The saturation field of the spin-1 Heisenberg dimerized J₁–J₂ chain

Each cell n ∈ ℤ has spins aₙ and bₙ of length 1 (ħ = 1), and

H = H₀ − h Sᶻ_total, with H₀ = Σₙ [−aₙ·bₙ + bₙ·aₙ₊₁ + 1.5 (aₙ·aₙ₊₁ + bₙ·bₙ₊₁)].

Bracket h_sat, the least h at which the polarized state is a ground state.

Upper bounds are rounded up, after adding a tiny safety margin.

The polarized state has ⟨H₀⟩ = −1 + 1 + 2 × 1.5 × 1 = 3 per cell. A magnon (one spin lowered by a step) of momentum k costs an eigenvalue of h + T, where the Hermitian matrix T has

T_aa = −3 + 3 cos k, T_bb = −3 + 3 cos k, T_ab = −1 + e^(−ik).

With u = cos k, det(h + T) = h² + 6uh − 6h + 9u² − 16u + 7. This is h² at k = 0 and (h − 8)(h − 4) at k = π. Over all k, the largest root in h occurs at k = π. Below it a magnon lowers the energy, so h_sat ≥ h₁ = 8, where det(h + T) = 9(u + 1)(u + 23/9).

For each spin let ν = s − Sᶻ and β = S⁺/√(2s). Then, summing the quadratic form over sites, H = const + β†(h + T)β + V, with

V = Σₙ [−ν(aₙ)ν(bₙ) + ν(bₙ)ν(aₙ₊₁) + 1.5 [ν(aₙ)ν(aₙ₊₁) + ν(bₙ)ν(bₙ₊₁)] + (h − 3) ν(aₙ)(ν(aₙ) − 1)/2 + (h − 3) ν(bₙ)(ν(bₙ) − 1)/2].

At h = 8, with |A|² = A†A, β†(h + T)β = Σₙ [(1/2) |a⁺ₙ − b⁺ₙ|² + (1/2) |b⁺ₙ + a⁺ₙ₊₁|² + (3/4) |a⁺ₙ + a⁺ₙ₊₁|² + (3/4) |b⁺ₙ + b⁺ₙ₊₁|²]. Magnons attract through ν(aₙ)ν(bₙ), so h₁ might not suffice.

From above, H is the sum of the translates of

K = −a₂·b₂ + (1/2) (b₁·a₂ + b₂·a₃) + (3/2) (a₂·a₃ + b₁·b₂) − h[(1/2) (aᶻ₂ + aᶻ₃ + bᶻ₁ + bᶻ₂)],

whose polarized state lies below all its states with 1, 2, 3 and 4 magnons beyond h ≈ 8.00000, 7.107, 6.134 and 5.146 respectively (no larger number needs more than the highest of these), so h_sat ≤ 8.00001.

So 8 ≤ h_sat ≤ 8.00001, which is within 0.00001 of h₁.

With coupling g on aₙ·aₙ₊₁ + bₙ·bₙ₊₁, the cluster b₁…a₄ confirms each h₁ as h_sat to 0.00001:

g | h₁ | reached at
0.375 | 3.5 | k = π
0.75 | 5 | k = π
2.25 | 11 | k = π
3 | 14 | k = π
4.5 | 20 | k = π